4 to 28 fermions held together by softened gravity

N identical fermions move in the three-dimensional continuum at zero total momentum, with H = Σpᵢ²/2m + Σv(rᵢⱼ) over all pairs and v(r) = −erf(0.25r)/r. Units are ħ = m = 1. They have two spin states. Bound the bottom E of the spectrum when these hold 2 + 2, 3 + 1, 7 + 1 or 15 + 13 particles.

Bounds are rounded outwards (lower ones down, upper ones up), with each boson energy in the summary rounded up. Gaps come from the printed numbers.

Pairs. At zero total momentum H is the sum over pairs of ap² + v with a = 2/N (Hall–Post), so an even pair is above that operator's lowest even level, and an odd pair above its lowest odd one (0 if there is none). Even pairs outnumber odd ones by at most Σ(column − row) over the Young diagram whose columns are the spin populations.
Stars. H is also half the sum, over each choice of a central particle, of the others moving independently around it in ap² + v with a = 1/(N − 1) (Lévy-Leblond). They must fill its levels by Pauli's rule. Let Fₙ be the sum of the lowest n states; labels such as 1p count the levels within a partial wave. A spin state with n particles then contributes [(N − n)Fₙ + nFₙ₋₁]/2.
Upper bounds come from determinants of oscillator orbitals, the lowest being exp(−r²/2s), filled in the order x, y, z, xx, xy, xz, yy, …. With Q quanta, their internal kinetic energy is (Q + (3/2)(N − 1))/2s, and their potential energy is a sum of Talmi integrals Iₖ, the means of v in the densities r²ᵏ exp(−r²/2s). As v is concave in r², any tangent α + λr² lies above it, and that solvable problem bounds E from the same side (envelope theory).

N = 2 + 2. At a = 1/2 the even and odd levels are at least −0.1537 and −0.0930. The diagram gives 0, so at least 3 of the 6 pairs are odd, and E ≥ 3 × (−0.1537) + 3 × (−0.0930) ≥ −0.7401. At a = 1/3 the lowest states are at or above −0.1724 (1s) and −0.1158 (1p ×3), so E ≥ 2 F₂ + 2 F₁ = 2 × (−0.2882) + 2 × (−0.1724) ≥ −0.9212. The determinant has Q = 2 and ⟨H⟩ = 3.25/s + (11/4)I₀ + (5/2)I₁ + (3/4)I₂. At s = 9.81, I₀, I₁, … ≈ −0.18906, −0.15435, −0.13111, so ⟨H⟩ ≈ 0.3313 − 1.0041 and E ≤ −0.6728. The tangent at r = 5.97 has α ≈ −0.22731 and λ ≈ 0.0018415, so E ≤ 6α + 6.5√(8λ) ≤ −0.5749.

N = 3 + 1. At a = 1/2 the even and odd levels are at least −0.1537 and −0.0930. The diagram gives −2, so at least 4 of the 6 pairs are odd, and E ≥ 2 × (−0.1537) + 4 × (−0.0930) ≥ −0.6794. At a = 1/3 the lowest states are at or above −0.1724 (1s) and −0.1158 (1p ×3), so E ≥ 0.5 F₃ + 1.5 F₂ + 1.5 F₁ = 0.5 × (−0.4040) + 1.5 × (−0.2882) + 1.5 × (−0.1724) ≥ −0.8929. The determinant has Q = 2 and ⟨H⟩ = 3.25/s + 2I₀ + 4I₁. At s = 9.66, I₀, I₁, … ≈ −0.189865, −0.155246, so ⟨H⟩ ≈ 0.33644 − 1.00071 and E ≤ −0.6642. The tangent at r = 5.97 has α ≈ −0.22731 and λ ≈ 0.0018415, so E ≤ 6α + 6.5√(8λ) ≤ −0.5749.

N = 7 + 1. At a = 1/4 the even and odd levels are at least −0.1845 and −0.1319. The diagram gives −20, so at least 24 of the 28 pairs are odd, and E ≥ 4 × (−0.1845) + 24 × (−0.1319) ≥ −3.904. At a = 1/7 the lowest states are at or above −0.2052 (1s), −0.1609 (1p ×3), −0.1297 (2s) and −0.1228 (1d ×5), so E ≥ 0.5 F₇ + 3.5 F₆ + 3.5 F₁ = 0.5 × (−1.0632) + 3.5 × (−0.9404) + 3.5 × (−0.2052) ≥ −4.542. The determinant has Q = 9 and ⟨H⟩ = 9.75/s + (27/8)I₀ + (179/8)I₁ − (55/8)I₂ + (73/8)I₃. At s = 6.24, I₀, I₁, … ≈ −0.21144, −0.18055, −0.15779, −0.14060, so ⟨H⟩ ≈ 1.563 − 4.952 and E ≤ −3.389. The tangent at r = 5.47 has α ≈ −0.2379 and λ ≈ 0.002166, so E ≤ 28α + 19.5√(16λ) ≤ −3.031.

N = 15 + 13. At a = 1/14 the even and odd levels are at least −0.2257 and −0.1915. The diagram gives −170, so at least 274 of the 378 pairs are odd, and E ≥ 104 × (−0.2257) + 274 × (−0.1915) ≥ −75.95. At a = 1/27 the lowest states are at or above −0.2405 (1s), −0.2145 (1p ×3), −0.1920 (2s), −0.1900 (1d ×5), −0.1703 (2p ×3) and −0.1670 (1f ×7), so E ≥ 6.5 F₁₅ + 7.5 F₁₄ + 7.5 F₁₃ + 6.5 F₁₂ = 6.5 × (−2.8709) + 7.5 × (−2.7039) + 7.5 × (−2.5369) + 6.5 × (−2.3666) ≥ −73.35. The determinant has Q = 54 and ⟨H⟩ = 47.25/s + ⟨V⟩. At s = 2.62, ⟨H⟩ ≈ 18.034 − 79.676 and E ≤ −61.64. The tangent at r = 4.03 has α ≈ −0.2637 and λ ≈ 0.003314, so E ≤ 378α + 94.5√(56λ) ≤ −58.96.

Summary. The first bound puts every pair in the even level. The gap is between the best lower bound and the upper one, relative to the size of the lower bound.
N | no Pauli rule | parity | stars | upper bound | gap
2 + 2 | −0.9222 | −0.7401 | −0.9212 | −0.6728 | 9.1% (parity)
3 + 1 | −0.9222 | −0.6794 | −0.8929 | −0.6642 | 2.2% (parity)
7 + 1 | −5.166 | −3.904 | −4.542 | −3.389 | 13% (parity)
15 + 13 | −85.32 | −75.95 | −73.35 | −61.64 | 16% (stars)
Subtracting the energy of a Gaussian state of as many bosons proves that antisymmetry costs at least −0.7401 + 0.9160 = 0.1759 for N = 2 + 2, −0.6794 + 0.9160 = 0.2366 for N = 3 + 1, −3.904 + 5.152 = 1.248 for N = 8 and −73.35 + 85.25 = 11.90 for N = 28.